Hydrogen in a spherical cavity with a harmonic potential and a Robin wall: local-energy bounds

In atomic units, H = −½∇² − 1/r + 0.00125r² acts in the 3D continuum region r < 5, with ∂ψ/∂r = −½ψ at r = 5. Bound E, the lowest level with ℓ = 0, from both sides. Levels are counted within that sector.

Bounds are rounded outwards (lower ones down, upper ones up). Gaps come from the printed numbers.

Put r = 5x and write the radial function as f(x). On 0 < x < 1,
  Hf = [−16x f″ − 32f′ − (160 − 25x³)f]/(800x).
The boundary condition is f′(1) = −(5/2)f(1). If f > 0 inside, E lies between the extremes of the local energy e = Hf/f (Barta). For e to stay finite, f needs f′(0) = −5f(0) (the cusp).

For f = a₀ + a₁x + a₂x² that means 5a₀ + a₁ = 0 and 5a₀ + 7a₁ + 9a₂ = 0, so f = 3 − 15x + 10x². It has a zero between 0 and 1/2, since f(1/2) = −2, and gives no bound.

Degree 7 allows:
  f = 212 − 1060x + 2585x² − 3933x³ + 3940x⁴ − 2531x⁵ + 944x⁶ − 155x⁷,
  f′ = −1060 + 5170x − 11799x² + 15760x³ − 12655x⁴ + 5664x⁵ − 1085x⁶,
  f″ = 5170 − 23598x + 47280x² − 50620x³ + 28320x⁴ − 6510x⁵,
  800x·Hf = −78560x + 341536x² − 626220x³ + 557980x⁴ − 164783x⁵ − 110485x⁶ + 123300x⁷ − 63275x⁸ + 23600x⁹ − 3875x¹⁰,
  e = (−78560 + 341536x − 626220x² + 557980x³ − 164783x⁴ − 110485x⁵ + 123300x⁶ − 63275x⁷ + 23600x⁸ − 3875x⁹)/(169600 − 848000x + 2068000x² − 3146400x³ + 3152000x⁴ − 2024800x⁵ + 755200x⁶ − 124000x⁷).
Expand both polynomials in x^j(1 − x)^(9 − j):
j | numerator | denominator | ratio
0 | −78560 | 169600 | −0.4632
1 | −365504 | 678400 | −0.5388
2 | −722092 | 1389600 | −0.5196
3 | −861592 | 1832000 | −0.4703
4 | −740067 | 1583200 | −0.4675
5 | −473440 | 928800 | −0.5097
6 | −197594 | 386400 | −0.5114
7 | −50187 | 106400 | −0.4717
8 | −9317 | 18400 | −0.5064
9 | −782 | 1600 | −0.4888
The denominators are positive, so f has no other zero and e is a weighted mean of the ratios. Rows 1 and 0 prove −0.5388 ≤ E ≤ −0.4632. Subdivision sharpens that to −0.5049 ≤ E ≤ −0.4632, with e least near x = 0.27.

The next level in the sector is Δ ≈ 0.461 higher. Polynomials fitted to flatten e about a numerical solution's energy, checked exactly, give:
degree | lower | upper | gap/Δ | seconds
4 | −0.84 | 0.05 | 1.9 | 0.009
6 | −0.523 | −0.456 | 0.15 | 0.009
8 | −0.4991 | −0.4966 | 0.0054 | 0.01
10 | −0.497909 | −0.497855 | 1.2e-4 | 0.02
13 | −0.497882425 | −0.497882335 | 2.0e-7 | 0.03

At E ≈ −0.4979 the eigenfunction's series begins 1 − 5x + 12.5x² − 20.8x³ + 26.0x⁴ − 26.2x⁵, and f/212 begins 1 − 5x + 12.2x² − 18.6x³ + 18.6x⁴ − 11.9x⁵. The printed f of degree 7 has ⟨r⟩ ≈ 1.504, against 1.501 for the eigenfunction (both uncertified). Its bounds are 0.090 Δ apart, while its mean energy is only 3.4e-5 Δ above E (from unrounded values).

The sector's lowest level of H + gr² is concave in g, with slope ⟨r²⟩. Local-energy bounds put it above −0.49758343 at g = 0.0001, above −0.49818187 at g = −0.0001 and below −0.49788237 at g = 0. The two chords give 2.9894 ≤ ⟨r²⟩ ≤ 2.9950.